The best order of 7 unequal ions in a quartic well

7 classical particles move on the x axis: 2 of kind A (charge q = 4, trap energy x⁴), 4 of kind B (charge q = 6, trap energy 1.5x⁴) and 1 of kind C (charge q = 9, trap energy 2.25x⁴). A pair at distance r adds qq′/r. Find the order in the ground state, and enclose its energy E₀.

Bounds, including the cost of other orders, are rounded outwards (lower ones down, upper ones up), and the closest rival's energy down and its slack up. Percentages come from the printed bounds.

In a fixed order each pair energy is convex in x′ − x, so it lies above its tangent at trial positions, a constant force qq′/r². The particles then decouple. With G the net force on one from the others, minimizing qx⁴/4 − Gx gives E ≥ E_trial − Σ [qx⁴/4 − Gx + ¾(G⁴/q)^(1/3)] for that whole order. Take ABBBBCA at −2.533, −1.806, −1.005, −0.161, 0.702, 1.656, 2.513. For each later particle, a row gives the distance, the pair energy and the force on that particle.
A₁ | 0.727, 33.0124, 45.4091 | 1.528, 15.7068, 10.2793 | 2.372, 10.118, 4.2656 | 3.235, 7.4189, 2.2933 | 4.189, 8.5939, 2.0515 | 5.046, 3.1708, 0.6284
B₂ | 0.801, 44.9438, 56.1096 | 1.645, 21.8845, 13.3036 | 2.508, 14.3541, 5.7233 | 3.462, 15.5979, 4.5055 | 4.319, 5.5568, 1.2866
B₃ | 0.844, 42.654, 50.5379 | 1.707, 21.0896, 12.3548 | 2.661, 20.2931, 7.6261 | 3.518, 6.8221, 1.9392
B₄ | 0.863, 41.7149, 48.3371 | 1.817, 29.7193, 16.3563 | 2.674, 8.9753, 3.3565
B₅ | 0.954, 56.6038, 59.3331 | 1.811, 13.2523, 7.3177
C₆ | 0.857, 42.007, 49.0163
particle | G | qx³ | slack
A₁ | −64.9272 | −65.0078 | 4.2×10⁻⁵
B₂ | −35.5195 | −35.3431 | 0.00026
B₃ | −6.0691 | −6.0905 | 1.3×10⁻⁵
B₄ | 0.0572 | −0.025 | 0.019
B₅ | 2.0577 | 2.0757 | 1.8×10⁻⁵
C₆ | 40.8562 | 40.8718 | 1.6×10⁻⁶
A₇ | 63.5447 | 63.4801 | 2.8×10⁻⁵
The rows' pair energies sum to 78.0208 + 102.3371 + 90.8588 + 80.4095 + 69.8561 + 42.007, and the trap adds 115.8214. The minimum for ABBBBCA is therefore in [579.291, 579.311].

trial for ABBBBCA | lower | upper | gap/E₀
equal spacing 0.8 from −2.5, matched to the equilibrium | 536 | 587 | 8.8%
equilibrium rounded to 0.1 | 562 | 581 | 3.3%
equilibrium rounded to 0.01 | 579.00 | 579.33 | 0.057%
equilibrium rounded to 0.001 | 579.291 | 579.311 | 0.0035%

The closest rival, ACBABBB, taken at −2.517, −1.663, −0.718, 0.028, 0.767, 1.575, 2.384, has the unbalanced forces −0.121, 0.103, 0.067, −0.113, 0.024, 0.153, −0.161, so it can't go below its energy less its slack, 579.685 − 0.030 = 579.655. Certifying all 54 orders (up to reflection) at their equilibria, in interval arithmetic, took 0.1 s. The table has the lowest 14 and the highest two.
rank | order | spacings | E, at least
1 | ABBBBCA | 0.73, 0.80, 0.84, 0.86, 0.95, 0.86 | 579.3108
2 | ACBABBB | 0.85, 0.95, 0.75, 0.74, 0.81, 0.81 | 579.685
3 | ACABBBB | 0.85, 0.84, 0.74, 0.85, 0.81, 0.81 | 579.803
4 | ABBBACB | 0.73, 0.80, 0.84, 0.75, 0.85, 0.94 | 580.036
5 | ACBBABB | 0.85, 0.95, 0.85, 0.73, 0.71, 0.81 | 580.112
6 | ABBABCB | 0.72, 0.80, 0.73, 0.75, 0.96, 0.94 | 580.151
7 | ACBBBAB | 0.86, 0.95, 0.86, 0.84, 0.70, 0.70 | 580.54
8 | BBBAACB | 0.81, 0.80, 0.73, 0.64, 0.84, 0.94 | 580.59
9 | ABBBCBA | 0.73, 0.81, 0.85, 1.00, 0.94, 0.73 | 580.59
10 | ABCABBB | 0.73, 0.93, 0.88, 0.75, 0.81, 0.81 | 580.73
11 | ABABBCB | 0.72, 0.69, 0.72, 0.86, 0.97, 0.94 | 580.74
12 | BBABACB | 0.80, 0.70, 0.73, 0.74, 0.85, 0.94 | 580.88
13 | AABBBCB | 0.62, 0.69, 0.83, 0.86, 0.97, 0.95 | 581.07
14 | ABBABBC | 0.72, 0.79, 0.73, 0.74, 0.83, 0.93 | 581.10
53 | BAACBBB | 0.70, 0.61, 0.85, 0.99, 0.82, 0.81 | 583.54
54 | BABCBAB | 0.71, 0.70, 0.98, 0.98, 0.70, 0.71 | 583.93
The first equilibrium's energy is at most 579.3109. So 579.3108 ≤ E₀ ≤ 579.3109, and the ground state is ABBBBCA. Any inequivalent order costs at least 0.37 more, about 0.064% of E₀.